Handy–Bessis bounds for the potential −0.5/r − r⁴ + 2r⁶ (two dimensions, ℓ = 2)

A particle in two dimensions has H = ½p² + V(r), with V = −0.5/r − r⁴ + 2r⁶ and ħ = m = 1. Its angular momentum is ℓ = 2. Bound the lowest level of this sector, E₀.

Bounds, including derived ones, are rounded outwards (lower ones down, upper ones up). Widths and widening factors come from the printed numbers.

The reduced radial function u obeys −0.5u″ + Uu = Eu, with U = 1.875r⁻² − 0.5r⁻¹ − r⁴ + 2r⁶, and vanishes at the origin like r^(5/2). The lowest state has no node, so μₜ = ∫rᵗ Gu dr, with G = r^(5/2), are the moments of a positive measure. For a test function Gh, (H − E)Gh = GR with
  R = −0.5h″ − 2.5r⁻¹h′ + (2r⁶ − r⁴ − 0.5r⁻¹ − E)h.
At E = E₀, ∫GRu dr = 0. Taking h = rᵗ gives
  2μₜ₊₆ − μₜ₊₄ − Eμₜ − 0.5μₜ₋₁ − 0.5t(t + 4)μₜ₋₂ = 0
With μ₀ = 1, in terms of E, μ₁, μ₋₁, μ₂, μ₃, μ₄ and μ₅,
  μ₆ = 0.5E + 0.25μ₋₁ + 0.5μ₄
  μ₇ = 0.25 + 0.5Eμ₁ + 1.25μ₋₁ + 0.5μ₅
  μ₈ = 3 + 0.25E + 0.25μ₁ + 0.125μ₋₁ + 0.5Eμ₂ + 0.25μ₄
  μ₉ = 0.125 + 5.25μ₁ + 0.25Eμ₁ + 0.625μ₋₁ + 0.25μ₂ + 0.5Eμ₃ + 0.25μ₅

Their Hankel matrix must be positive, also when weighted by r⁻¹. For instance,
  μ₄μ₆ − μ₅² = 0.5Eμ₄ + 0.5μ₄² + 0.25μ₄μ₋₁ − μ₅² ≥ 0
  μ₅μ₇ − μ₆² = (−4E² − 8Eμ₄ + 4μ₅ − 4Eμ₋₁ + 8Eμ₁μ₅ − 4μ₄² − 4μ₄μ₋₁ + 8μ₅² + 20μ₅μ₋₁ − μ₋₁²)/16 ≥ 0
Where that fails, some h has R > 0, which the integral above forbids at E₀. At E = 5,
  h = r² − 3.2r + 2.62
  h′ = 2r − 3.2
  h″ = 2
  R = 2r⁸ − 6.4r⁷ + 4.24r⁶ + 3.2r⁵ − 2.62r⁴ − 5r² + 15.5r − 17.5 + 6.69r⁻¹
R is positive for r > 0, with minimum 0.057 at r ≈ 0.903. As h > 0 too, the local energy E + R/h exceeds E, and E₀ > 5 (Barta).
At E = 6.6,
  h = r⁴ − 4.7r³ + 7r² − 2.56r − 1.12
  h′ = 4r³ − 14.1r² + 14r − 2.56
  h″ = 12r² − 28.2r + 14
  R = 2r¹⁰ − 9.4r⁹ + 13r⁸ − 0.42r⁷ − 9.24r⁶ + 2.56r⁵ − 5.48r⁴ + 30.52r³ − 59.85r² + 62.746r − 33.328 + 6.96r⁻¹
R is positive for r > 0, with minimum 0.011 at r ≈ 1.18. Here h changes sign at r ≈ 1.55. Kept only where h < 0, so that hR < 0, the test function is a trial state of energy below E, so E₀ < 6.6.
The table has the best bounds found as more moments are used, each with an exactly checked h. Diagonalization guides the search for E. The interval's width is relative to the first excitation energy in this sector, E₁ − E₀ ≈ 9.16.

moments up to | matrix size | E₀ | width | seconds
r⁶ | 4 | none | — | 0.01
r⁸ | 5 | ≥ 5.2 | — | 0.02
r¹⁰ | 6 | [5.2, 6.49] | 0.14 | 0.03
r¹² | 7 | [6.11, 6.47] | 0.039 | 0.04
r¹⁴ | 8 | [6.12, 6.198] | 0.0085 | 0.05
r¹⁶ | 9 | [6.171, 6.190] | 0.0021 | 0.06
r²⁰ | 11 | [6.1771, 6.17817] | 1.2×10⁻⁴ | 0.09
r²⁴ | 13 | [6.177637, 6.177692] | 6.0×10⁻⁶ | 0.1
r²⁸ | 15 | [6.1776731, 6.17767577] | 2.9×10⁻⁷ | 0.2

With moments up to r¹²: leaving out the matrix weighted by r⁻¹ widens the interval to [4.7, 8.8], by a factor of 11. Any positive factor may multiply both the measure and the test function, which changes the recursion. With moments up to r¹², and factors scaled to the diagonalized state's size:

factor | E₀ | width
exp(−1.4r) | [5.91, 6.32] | 0.045
exp(−3r) | [5.92, 6.41] | 0.053
exp(−10r) | [5.68, 8.8] | 0.34
exp(−0.7r²) | [6.02, 6.219] | 0.022
exp(−2r²) | [6.134, 6.29] | 0.017
exp(−4r²) | [6.10, 6.9] | 0.087

With the factor exp(−2r²),
  R = −0.5h″ + (4r − 2.5r⁻¹)h′ + (2r⁶ − r⁴ − 8r² + 12 − 0.5r⁻¹ − E)h
  2μₜ₊₆ − μₜ₊₄ − 8μₜ₊₂ + [4(t + 3) − E]μₜ − 0.5μₜ₋₁ − 0.5t(t + 4)μₜ₋₂ = 0
At E = 6.12,
  h = r⁶ − 5.1r⁵ + 9.8r⁴ − 9.6r³ + 5.55r² − 1.57r + 0.58
  h′ = 6r⁵ − 25.5r⁴ + 39.2r³ − 28.8r² + 11.1r − 1.57
  h″ = 30r⁴ − 102r³ + 117.6r² − 57.6r + 11.1
  R = 2r¹² − 10.2r¹¹ + 18.6r¹⁰ − 14.1r⁹ − 6.7r⁸ + 47.26r⁷ − 52.91r⁶ − 54.118r⁵ + 141.994r⁴ − 49.238r³ − 79.606r² + 82.5134r − 29.1046 + 3.635r⁻¹
R is positive for r > 0, with minimum 0.0022 at r ≈ 0.785. Also h > 0, so E₀ > 6.12.
At E = 6.33,
  h = r⁴ − 2.3r³ + 1.6r² − 0.75r − 0.34
  h′ = 4r³ − 6.9r² + 3.2r − 0.75
  h″ = 12r² − 13.8r + 3.2
  R = 2r¹⁰ − 4.6r⁹ + 2.2r⁸ + 0.8r⁷ − 10.28r⁶ + 19.15r⁵ + 9.21r⁴ − 35.141r³ + 9.742r² + 16.0975r − 11.1528 + 2.045r⁻¹
R is positive for r > 0, with minimum 0.0054 at r ≈ 0.849. Here h changes sign at r ≈ 1.69, so E₀ < 6.33.

moments up to | E₀ with this factor | width | seconds
r⁶ | none | — | 0.01
r⁸ | [5.5, 8.2] | 0.29 | 0.02
r¹⁰ | [5.71, 6.29] | 0.063 | 0.03
r¹² | [6.134, 6.29] | 0.017 | 0.04
r¹⁴ | [6.165, 6.197] | 0.0035 | 0.05
r¹⁶ | [6.172, 6.1789] | 7.5×10⁻⁴ | 0.06
r²⁰ | [6.17753, 6.17779] | 2.8×10⁻⁵ | 0.1
r²⁴ | [6.1776735, 6.177685] | 1.3×10⁻⁶ | 0.1
r²⁸ | [6.17767510, 6.17767552] | 4.6×10⁻⁸ | 0.2

Let E* be the lowest level for ℓ = 3. With test functions r^(7/2) exp(−2r²) h,
  R = −0.5h″ + (4r − 3.5r⁻¹)h′ + (2r⁶ − r⁴ − 8r² + 16 − 0.5r⁻¹ − E)h
  2μₜ₊₆ − μₜ₊₄ − 8μₜ₊₂ + [4(t + 4) − E]μₜ − 0.5μₜ₋₁ − 0.5t(t + 6)μₜ₋₂ = 0
  μ₆ = −8 + 0.5E + 0.25μ₋₁ + 4μ₂ + 0.5μ₄
  μ₇ = 0.25 − 10μ₁ + 0.5Eμ₁ + 1.75μ₋₁ + 4μ₃ + 0.5μ₅
  μ₈ = 0.25E + 0.25μ₁ + 0.125μ₋₁ − 10μ₂ + 0.5Eμ₂ + 4.25μ₄
At E = 9,
  h = r⁴ − 6r³ + 11r² − 6.3r + 3.2
  h′ = 4r³ − 18r² + 22r − 6.3
  h″ = 12r² − 36r + 22
  R = 2r¹⁰ − 12r⁹ + 21r⁸ − 6.6r⁷ − 12.6r⁶ + 54.3r⁵ − 68.2r⁴ − 64.1r³ + 122.4r² + 6.2r − 62.45 + 20.45r⁻¹
R is positive for r > 0, with minimum 0.071 at r ≈ 1.10. Also h > 0, so E* > 9.
At E = 10,
  h = r⁴ − 2r³ + 1.3r² − 0.94r − 0.5
  h′ = 4r³ − 6r² + 2.6r − 0.94
  h″ = 12r² − 12r + 2.6
  R = 2r¹⁰ − 4r⁹ + 1.6r⁸ + 0.12r⁷ − 10.3r⁶ + 16.94r⁵ + 12.1r⁴ − 28.98r³ + 3.2r² + 16.95r − 12.93 + 3.54r⁻¹
R is positive for r > 0, with minimum 0.040 at r ≈ 0.821. Here h changes sign at r ≈ 1.67, so E* < 10.
Moments up to r²⁸ put E* in [9.64503479, 9.64503520], and E* − E₀ in [3.46735927, 3.46736010].